Ground-state phase diagram of the Ising model on the square lattice

The infinite square lattice consists of the integer points (x, y), with metric R² = x² + y². Each site has a spin σ = ±1, and H = Σ J σᵢσⱼ + Σ Y σᵢσⱼσₖσₗ, counting each pair once, with couplings labelled by symmetry class. Y acts on every image of the 4-site cluster (−1,0), (0,0), (1,0), (0,1) (4 per site).

class | R² | example | pairs per site
1 | 1 | (0,0) to (1,0) | 2
2 | 2 | (0,0) to (1,1) | 2

Bound the ground-state energy per site, E₀, for all real J₁, J₂ and Y.

With spatial averages C = ⟨σᵢσⱼ⟩ and U = ⟨σᵢσⱼσₖσₗ⟩, the energy per site is E = 2J₁C₁ + 2J₂C₂ + 4YU. An inequality that holds in every state of a small cluster can be averaged over all the cluster's symmetry images. That makes it a linear constraint on these moments in any configuration, periodic or not. Below, a, b, c, … are the values on a cluster's sites, in order, and brackets give the classes of their pairs.

On the right triangle a (0,0), b (1,0), c (0,1) [ab, ac in class 1; bc in 2], ⟨(b+c−a)²⟩ = 3 − 4C₁ + 2C₂ ≥ 1, as the sum is odd, so L₁ = 1 − 2C₁ + C₂ ≥ 0.
On the sites of L₁, (a+b+c)² ≥ 1 gives L₂ = 1 + 2C₁ + C₂ ≥ 0.
On the 4-site cluster a (−1,0), b (0,0), c (1,0), d (0,1), add these lines, whose means follow the arrows:
  −(ab + bc) → −2C₁
  −(ad + cd) → −2C₂
  2abcd → 2U
Over 2⁴ states the least sum is −2, so L₃ = 1 − C₁ − C₂ + U ≥ 0.
On the sites of L₃, add:
  ab + bc → 2C₁
  −(ad + cd) → −2C₂
  −2abcd → −2U
Over 2⁴ states the least sum is −2, so L₄ = 1 + C₁ − C₂ − U ≥ 0.
On the centred square a (0,−1), b (−1,0), c (0,0), d (1,0), e (0,1), add:
  ab + ad + be + de → 4C₂
  −2(abcd + abce + acde + bcde) → −8U
Over 2⁵ states the least sum is −4, so L₅ = 1 + C₂ − 2U ≥ 0.
On the sites of L₅, add:
  ab + ad + be + de → 4C₂
  2(abcd + abce + acde + bcde) → 8U
Over 2⁵ states the least sum is −4, so L₆ = 1 + C₂ + 2U ≥ 0.

These enclose a polytope with 5 vertices. As E is linear, its least value at a vertex bounds E₀ from below.

vertex | k with Lₖ = 0 | C₁ | C₂ | U | E
I | 1, 3, 4, 5 | 1 | 1 | 1 | 2J₁ + 2J₂ + 4Y
II | 1, 2, 5, 6 | 0 | −1 | 0 | −2J₂
III | 2, 3, 4, 6 | −1 | 1 | −1 | 2J₂ − 2J₁ − 4Y
IV | 1, 3, 6 | 1/2 | 0 | −1/2 | J₁ − 2Y
V | 2, 4, 5 | −1/2 | 0 | 1/2 | 2Y − J₁

Periodic structures realize these:
I: σ = +1 everywhere.
II: σ = −1 only where y ≡ 0 mod 2 (2-site cell).
III: σ = −1 only where x + y ≡ 0 mod 2 (2-site √2×√2 cell).
IV: σ = −1 only where y ≡ 0, 1 mod 4 (4-site cell).
V: σ = −1 only where 2x + y ≡ 0, 1 mod 4 (4-site cell).

As all 5 are realized, the bound is always exact. A realized vertex is a ground state wherever no adjacent vertex (in brackets) is lower:
I: J₁ + 2J₂ + 2Y ≤ 0 (II), J₁ + 2Y ≤ 0 (III), J₁ + 2J₂ + 6Y ≤ 0 (IV), 3J₁ + 2J₂ + 2Y ≤ 0 (V).
II: J₁ + 2J₂ + 2Y ≥ 0 (I), 2J₂ ≥ J₁ + 2Y (III), J₁ + 2J₂ ≥ 2Y (IV), 2J₂ + 2Y ≥ J₁ (V).
III: J₁ + 2Y ≥ 0 (I), J₁ + 2Y ≥ 2J₂ (II), 3J₁ + 2Y ≥ 2J₂ (IV), J₁ + 6Y ≥ 2J₂ (V).
IV: J₁ + 2J₂ + 6Y ≥ 0 (I), 2Y ≥ J₁ + 2J₂ (II), 2J₂ ≥ 3J₁ + 2Y (III).
V: 3J₁ + 2J₂ + 2Y ≥ 0 (I), J₁ ≥ 2J₂ + 2Y (II), 2J₂ ≥ J₁ + 6Y (III).

The last table starts from the box in which each moment has its own range, and admits the Lₖ by cluster size. It counts the region's vertices and those that a structure realizes. The searches whose results were kept took 0.4 s.

inequalities | vertices | realized | relative volume
none | 8 | 2 | 6.00
up to 3 sites | 6 | 2 | 3.00
up to 4 sites | 6 | 2 | 1.67
up to 5 sites | 5 | 5 | 1.00